Anticommutation bounds for the Kitaev model on a ring of 8 with one edge capped

With Pauli matrices X, Y, Z on 9 sites, H is the sum of
3XᵢXⱼ on i–j = 1–8, 2–9, 3–4
YᵢYⱼ on i–j = 1–9, 2–3, 4–5, 6–7
ZᵢZⱼ on i–j = 1–2, 5–6, 7–8
Bound its lowest eigenvalue E₀.

Bounds are rounded outwards (lower ones down, upper ones up). Percentages come from the printed bounds.

The 10 terms alone give E₀ ≥ −3×3 − 7×1 = −16. If strings P anticommute in pairs, (Σ cP)² = Σ c². Split H into such groups, and add up their minima:
  3X₁X₈ + Z₇Z₈ ≥ −√10
  3X₂X₉ + Y₁Y₉ + Z₁Z₂ ≥ −√11
  3X₃X₄ + Y₂Y₃ ≥ −√10
  Y₄Y₅ ≥ −1
  Y₆Y₇ + Z₅Z₆ ≥ −√2
So E₀ ≥ −2×√10 − √11 − 1 − √2 ≥ −12.056.

Halving some terms between two groups does better:
  1.5X₁X₈ + Y₁Y₉ + 0.5Z₁Z₂ ≥ −√3.5
  1.5X₁X₈ + Z₇Z₈ ≥ −√3.25
  3X₂X₉ + Y₂Y₃ + 0.5Z₁Z₂ ≥ −√10.25
  3X₃X₄ + Y₄Y₅ ≥ −√10
  Y₆Y₇ + Z₅Z₆ ≥ −√2
So E₀ ≥ −√3.5 − √3.25 − √10.25 − √10 − √2 ≥ −11.452.

From above, take a stabilizer state with X₁X₈ = X₂X₉ = X₃X₄ = Z₅Z₆ = −1. The other 6 terms average 0, as each anticommutes with one of these (Y₁Y₉ with X₁X₈, Y₂Y₃ with X₂X₉, Y₄Y₅ with X₃X₄, Y₆Y₇ with Z₅Z₆, Z₁Z₂ with X₁X₈, Z₇Z₈ with X₁X₈). So E₀ ≤ −3×3 − 1 = −10.

Diagonalization certifies −10.95279 ≤ E₀ ≤ −10.95278. Relative to that upper bound, the groups are 4.6% off and the stabilizer state 8.7%. A moment bound minimizes ⟨H⟩ requiring only ⟨O†O⟩ ≥ 0, for O in the span of 1 and:
  the 27 single Paulis (10 moments after symmetry): no gain over −16
  the 10 terms, knowing only which anticommute (Lovász): E₀ ≥ −11.376, 3.9% off
  the terms, with their true products (42 moments): E₀ ≥ −11.376, 3.9% off
  + all strings on a site or bond (60 moments): E₀ ≥ −11.376, 3.9% off
  + products of touching terms (94 moments): E₀ ≥ −10.997, 0.40% off
  + products of any two terms (196 moments, 0.1 s): E₀ ≥ −10.95356, 0.0071% off

Uncertified means of each type of term:
term | Lovász | last relaxation | a ground state
XX | −0.905 | −0.942 | −0.943
YY | −0.462 | −0.331 | −0.330
ZZ | −0.461 | −0.384 | −0.384